Sum-rule bounds on the polarizability of AlS⁻

AlS⁻ has a bond of 2.10 Å, with z pointing from Al to S. Ĥ is the Coulomb Hamiltonian of 8 electrons (22 more are frozen) in 8 orbitals: 8σ² 3π⁴ 9σ² of Hartree–Fock (RHF) in aug-cc-pVDZ, and the 4 virtual combinations spanning their coupled response to an electric field along z. Its rounded integrals define a finite-basis problem, not the continuum one. Energies are in Eh, with totals counted from E(RHF) = −639.529 Eh. The Fock levels are 8σ −0.255 (56% on S), 3π −0.141 (89% on S), 9σ −0.103 (71% on Al), v₁ 0.210, v₂ 0.265 and v₃ 0.359. Percentages are uncertified weights of orbitals on atoms and, below, of vectors in excitations i → a of the RHF determinant (only the largest are listed).

ψ is the lowest of 492 ¹A₁ states (in C₂v). An excited state n, at ω above it, has strength s = |⟨n|Z|ψ⟩|², where Z sums the electrons' coordinates. Bound α_zz = 2Σs/ω in atomic units, from the sums m_k = Σsωᵏ, which are expectation values in ψ, and a sharp floor under ω. Bounds are rounded outwards. Widths are taken from the printed bounds; other table entries, intermediate steps and diagnostics use unrounded values.

Z takes ψ into 491 excited ¹A₁ states, as 48% 9σ → v₁, 38% 3π → v₂ and 4.2% 8σ → v₃. The lowest (93% 9σ → v₁) has ω ≥ Δ = 0.160. Both ψ and Δ come from an untimed diagonalization, and are then verified. The sums are m₀ = 13.6643, m₁ = 3.05472, m₂ = 0.786021 and m₃ = 0.246537. Putting every ω at Δ gives Unsöld's α_zz ≤ 2m₀/Δ = 27.329/0.160 ≈ 171. The mean is a₁ = m₁/m₀ = 0.22355, so by convexity α_zz ≥ 27.329/0.22355 ≈ 122. With the variance b₁² = m₂/m₀ − a₁² ≈ 0.007547, the worst case is a 2×2 matrix with elements a₁, b₁ and a* that has one level at Δ. That needs a* = 0.160 + 0.007547/(0.22355 − 0.160) ≈ 0.279, so α_zz ≤ 27.329/(0.22355 − 0.007547/0.2787) ≈ 140. From m₃ the true element is a₂ ≈ 0.4632, and 27.329/(0.22355 − 0.007547/0.4632) ≈ 131.8 is a lower bound again. In general the sums through m_2k fix k Lanczos steps, and α_zz = 2m₀/(a₁ − b₁²/(a₂ − b₂²/…)). As the derivatives of 1/ω alternate in sign, this is too low when cut off after a_k (Gauss), and too high when closed by the a* that puts a pole at Δ (Radau):
k | a_k | b_k | a* | α_zz ≥ | ≤ | width/middle
1 | 0.2236 | 0.08687 | 0.2787 | 122 | 140 | 14%
2 | 0.4632 | 0.2762 | 0.5735 | 131.8 | 136.2 | 3.3%
3 | 0.7742 | 0.3390 | 0.7327 | 134.7 | 135.8 | 0.81%
4 | 1.060 | 0.5091 | 0.9513 | 135.35 | 135.65 | 0.22%
5 | 1.574 | 0.6995 | 0.9463 | 135.50 | 135.61 | 0.081%
6 | 1.594 | 0.8110 | 1.175 | 135.548 | 135.589 | 0.030%

The 6 steps take 2 ms. At k = 2, Gauss puts the rounded strengths 12.36 at 0.195 and 1.30 at 0.491, and Radau 7.70 at 0.160, 5.84 at 0.295 and 0.12 at 0.805. The uncertified spectrum's main lines are 7.01 at 0.160 (93% 9σ → v₁), 3.02 at 0.237 (74% 3π → v₂) and 2.95 at 0.308 (36% 8σ → v₁). Radau's pole at Δ gives 71% of its bound, and the real level 65% of α_zz. The upper side has 14% of the unrounded slack. The oscillator strengths sum to 2m₁ = 6.11, against 8 active electrons.

For comparison, coupled Hartree–Fock with all electrons and all of aug-cc-pVDZ gives α_zz = 121 (uncertified). At a frequency ν < 0.160, 2/ω becomes 1/(ω − ν) + 1/(ω + ν). At k = 6, the ν² coefficient of α_zz lies in [4080, 4101], and α_zz(ν) in:
ν | k = 1 | k = 2 | k = 6
0.048 | [128, 151] | [140.0, 146.8] | [145.76, 145.88]
0.096 | [149, 205] | [172, 196] | [191.31, 192.19]
0.14 | [201, 509] | [265, 463] | [416, 442]

Changing Al–S from 2.10 Å, with new orbitals:
Al–S | Δ | m₀ | a₁ | b₁ | α_zz at k = 1 | at k = 6
1.80 Å | 0.141 | 12.54 | 0.2361 | 0.112 | [106, 132] | [129.019, 129.046]
2.50 Å | 0.161 | 15.59 | 0.2045 | 0.0741 | [152, 169] | [161.978, 162.033]
2.80 Å | 0.147 | 17.15 | 0.1883 | 0.0874 | [182, 208] | [199.135, 199.223]
3.40 Å | 0.096 | 15.93 | 0.1409 | 0.103 | [226, 293] | [282.52, 282.82]

So α_zz rises at each step from 1.80 Å to 3.40 Å.